Band minimum with Rashba spin–orbit coupling, in a square lattice with plane group p4

A spin-½ particle in the infinite plane has H = p² + 0.3 p₁σy − 0.3 p₂σx + V, where p₁ and p₂ are the components of −i∇ along ∇x and across it (on the side of ∇y), and

V = −2 C₁ − 0.5 C₂ + 0.4 C₃
C₁ = cos x cos y
C₂ = cos 2x + cos 2y
C₃ = cos(2x + y) + cos(x − 2y)

Lengths are in units of a/2π and energies of (2πħ/a)²/2m, for a square of side a. Reciprocal vectors G = (h, j) have integer entries, and |G|² = h² + j². Bound its least energy E₁ over all Bloch vectors.

Bounds are rounded outwards (lower ones down, upper ones up), and squared distances are rounded up. Percentages come from the printed numbers.

Term by term, V ≥ v = −(2×1 + 0.5×2 + 0.4×2) = −3.8. First bound E₀, the least energy of p² + V, whose eigenfunction is positive and so fully symmetric.

function | t = p² | mean square
f₁ = 1 | 0 | 1
f₂ = cos x + cos y | 1 | 1
f₃ = cos x cos y | 2 | 1/4
f₄ = cos 2x + cos 2y | 4 | 1
f₅ = cos(2x + y) + cos(x − 2y) | 5 | 1
f₆ = cos(2x − y) + cos(x + 2y) | 5 | 1
f₇ = cos 2x cos 2y | 8 | 1/4
f₈ = cos 3x + cos 3y | 9 | 1
f₉ = cos(3x + y) + cos(x − 3y) | 10 | 1
f₁₀ = cos(3x − y) + cos(x + 3y) | 10 | 1
f₁₁ = cos(3x + 2y) + cos(2x − 3y) | 13 | 1

C₁f₁ = f₃
C₂f₁ = f₄
C₃f₁ = f₅
Vf₁ = −2 f₃ − 0.5 f₄ + 0.4 f₅
C₁f₃ = (1/4) f₁ + (1/4) f₄ + (1/4) f₇
C₂f₃ = f₃ + (1/4) f₉ + (1/4) f₁₀
C₃f₃ = (1/4) f₂ + (1/4) f₆ + (1/4) f₈ + (1/4) f₁₁
Vf₃ = −0.5 f₁ + 0.1 f₂ − 0.5 f₃ − 0.5 f₄ + 0.1 f₆ − 0.5 f₇ + 0.1 f₈ − 0.125 f₉ − 0.125 f₁₀ + 0.1 f₁₁

Orthogonal to f₁ and f₃, p² + V ≥ t + v ≥ 1 − 3.8 = −2.8. So E = −2.812 is a lower bound if the Schur complement of p² + V − E on f₁ and f₃ is nonnegative. Each other function lowers that by at most the product of its couplings over t + v − E, which leaves [[a, b], [b, c]], with
a = 2.812 − 0.25/3.012 − 0.16/4.012 ≥ 2.6891
c = 1.078 − 0.01/0.012 − 0.25/3.012 − 0.01/4.012 − 0.0625/7.012 − 0.01/8.012 − 0.03125/9.012 − 0.01/12.012 ≥ 0.1447
|b| = |−0.5 − 0.25/3.012| ≤ 0.5831
As a > 0 and ac ≥ b², E₀ ≥ −2.812. From above, f₁ + u f₃ has energy (−u + 0.375 u²)/(1 + 0.25 u²), and u = 1 gives E₀ ≤ −0.500. More functions give −0.88481 ≤ E₀ ≤ −0.88480.

Without V the least energy is min [p² − 0.3 |p|] = −0.0225, so E₁ ≥ −3.8225. Multiplying the minimizing spinor plane wave by that eigenfunction gives E₁ ≤ E₀ − 0.0225 ≤ −0.9073. Completing squares, H = (p₁ + 0.15σy)² + (p₂ − 0.15σx)² − 0.045 + V. A gauge field, even a matrix one, can't bring the kinetic energy below that of the spinor's modulus, so this diamagnetic inequality gives E₁ ≥ E₀ − 0.045 ≥ −0.9299. Or give a share s of p² to the spin terms and the rest to V, and add the two parts' least energies. These rows include the best of s = 0.1, 0.2, …, 0.9:

s | spin part ≥ | lattice part ≥ | E₁ ≥
0.1 | −0.2250 | −0.9959 | −1.2209
0.3 | −0.0750 | −1.2634 | −1.3384

V's symmetries, with the spin turned to match, and time reversal leave 1/4 of the zone, a triangle with corners Γ = (0, 0), M = (1/2, 1/2) and M′ = (1/2, −1/2). Keep 218 spinor waves, and use H ≥ p² − 0.3 |p| − 3.8 on the rest, with |p| ≥ |G| − max |k|, in a Schur complement at energy 0.5, to get a lower matrix. Cut the domain into cells, and let μ be the lower matrix's least eigenvalue at k, which is at most the lowest band there. For any point c, μ − |k − c|² is concave in k, so its least value at the corners bounds the whole cell. With rounded entries, eight triangles give E₁ ≥ −0.9549:

corners | μ there | c | squared distance to c | least difference
Γ, (1/4, 0), (1/4, −1/4) | −0.9236, −0.9252, −0.9219 | (0.13, −0.12) | 0.0313, 0.0288, 0.0313 | −0.9549
Γ, (1/4, 1/4), (1/4, 0) | −0.9236, −0.9219, −0.9252 | (0.13, 0.12) | 0.0313, 0.0313, 0.0288 | −0.9549
(1/4, −1/4), (1/2, −1/4), M′ | −0.9219, −0.9152, −0.9100 | (0.36, −0.36) | 0.0242, 0.0317, 0.0392 | −0.9492
(1/4, −1/4), (1/2, 0), (1/2, −1/4) | −0.9219, −0.9156, −0.9152 | (0.37, −0.13) | 0.0288, 0.0338, 0.0313 | −0.9507
(1/4, 0), (1/4, 1/4), (1/2, 0) | −0.9252, −0.9219, −0.9156 | (0.36, 0.12) | 0.0265, 0.0290, 0.0340 | −0.9517
(1/4, 0), (1/2, 0), (1/4, −1/4) | −0.9252, −0.9156, −0.9219 | (0.36, −0.12) | 0.0265, 0.0340, 0.0290 | −0.9517
(1/4, 1/4), (1/2, 1/4), (1/2, 0) | −0.9219, −0.9152, −0.9156 | (0.37, 0.13) | 0.0288, 0.0313, 0.0338 | −0.9507
(1/4, 1/4), M, (1/2, 1/4) | −0.9219, −0.9100, −0.9152 | (0.36, 0.36) | 0.0242, 0.0392, 0.0317 | −0.9492

Ritz's value at (1/8, 3/32), found by the bisection below, gives E₁ ≤ −0.926376. The slack is the distance to the best upper bound, as a share of E₀ − E₁ ≈ 0.0416. Now bisect the worst cell repeatedly, each half keeping its parent's bound if that is better. Here the corner values and distances aren't rounded.

method | E₁ ≥ | slack | time
diamagnetic | −0.9299 | 8.5% | –
sharing, s = 0.1 | −1.2209 | 708% | –
one triangle | −1.1602 | 562% | 62 ms
eight triangles | −0.9540 | 66% | 0.5 s
30 triangles | −0.9336 | 17% | 1.8 s
120 triangles | −0.92693 | 1.3% | 9.2 s
500 triangles | −0.926406 | 0.072% | 37 s

So −0.926406 ≤ E₁ ≤ −0.926376. At Γ the band is at least −0.9236, so the minimum isn't there. The spin terms gain between 1.84 and 1.85 times what they do without V. At other couplings:

spin–orbit terms times | E₀ − E₁ | without V | a near-best k
0.5 | [0.0103, 0.0106] | 0.0056 | (0.06, −0.06)
1 | [0.0415, 0.0417] | 0.0225 | (0.13, 0.09)
1.5 | [0.0930, 0.0941] | 0.0506 | (0.25, 0)